Gap of a frustration-free condensate with 4 modes

N bosons with annihilators a, b, c, d have the Hamiltonian H/N, where H = B₁†B₁ + B₂†B₂ + 2B₃†B₃ + B₄†B₄ + 2B₅†B₅ and
B₁ = a² − bd
B₂ = 4a² − c²
B₃ = ab − b²
B₄ = ac − cd
B₅ = c² − 4d²
Bound the least nonzero level Δ as N → ∞.

All bounds are rounded outwards (lower ones down, upper ones up). The percentage width comes from the printed bounds.

H is a sum of positive terms hᵢⱼ, one for each pair of particles. On monomials in the creation operators it acts by differentiation, and is an integer matrix. Two particles: H = [[34,−1,−8,0], [−2,1,0,0], [−8,0,6,−16], [0,0,−16,64]] on a²,bd,c²,d²; H = [[2,−4], [−2,4]] on ab,b²; H = [[1,−1], [−1,1]] on ac,cd; and H = 0 on any other pair. So a pair term has norm at most 68.241.

Upper bounds. A condensate φ on which every B vanishes has zero energy. Move one boson to an eigenvector of the weighted sum of ∇B∇Bᵀ/|φ|². That state is an eigenstate of H/N up to an error of order 1/√N, so each nonzero eigenvalue x is at least Δ. For example, by amplitudes a:b:c:d,
1:1:2:1 has [[74,−4,−32,−6], [−4,3,0,1], [−32,0,48,−64], [−6,1,−64,133]]/7, x(49x³ − 1806x² + 15370x − 6816) = 0, so Δ ≤ 0.4690.

Lower bounds. H² sums products of pair terms that coincide (≥ 0), share one particle (T) or are disjoint (R ≥ 0). If T + tR ≥ κH for n particles and some fixed t, averaging over the n-subsets of N particles gives T + tR(n − 3)/(N − 3) ≥ κH(N − 2)/(n − 2). For large N the left side is at most H², so Δ ≥ κ/(n − 2). For n = 3, κ is the least generalized eigenvalue away from the zero mode. On the classes of connected states on which H acts:
the 13 states connected to a³: κ = −11.05
a²c,abc,acd,b²c,bcd,c³,cd²: H = [[36,0,−1,0,−1,−24,0], [0,3,0,−4,−1,0,0], [−2,0,2,0,0,0,−2], [0,−2,0,4,0,0,0], [−2,−1,0,0,2,0,0], [−8,0,0,0,0,18,−16], [0,0,−1,0,0,−48,66]], T = [[266,1,−36,0,−3,−336,258], [2,4,0,−4,−3,0,0], [−72,0,4,0,2,144,−132], [0,−2,0,0,2,0,0], [−6,−3,2,4,2,0,0], [−112,0,24,0,0,216,−224], [258,0,−66,0,0,−672,770]], 67κ⁶ − 1194κ⁵ − 1613κ⁴ + 24282κ³ − 1168κ² − 59896κ + 10528 = 0, κ = −4.365
That proves nothing.

Lower bounds on Δ as n grows. Knabe's version uses only the n-particle gap ε and the pair term's norm, and the other columns are κ/(n − 2):
n | largest matrix | gap ε of H ≥ | Knabe (ε − 68.241)/(n − 2) | t = 0 | t = 1 | t = 100 | seconds
3 | 13 | 0.2084 | none | fails (≈ −11) | fails (≈ −11) | fails (≈ −11) | 0.02
4 | 22 | 0.5643 | none | fails (≈ −6.3) | fails (≈ −4.3) | fails (≈ −3.1) | 0.02
5 | 34 | 0.8907 | none | fails (≈ −4.2) | fails (≈ −1.8) | fails (≈ −0.034) | 0.02
7 | 70 | 1.532 | none | fails (≈ −1.7) | fails (≈ −0.56) | 0.344 | 0.05
10 | 161 | 2.583 | none | fails (≈ −0.42) | fails (≈ −0.096) | 0.409 | 0.2
15 | 444 | 4.584 | none | fails (≈ −0.034) | 0.101 | 0.437 | 2

So 0.437 ≤ Δ ≤ 0.4690, a width of 6.8% of the upper bound. A worst state (uncertified) at n = 15, t = 100 has mean composition 13.5:18.8:54.2:13.5%, against 14.3:14.3:57.1:14.3% for the best condensate above.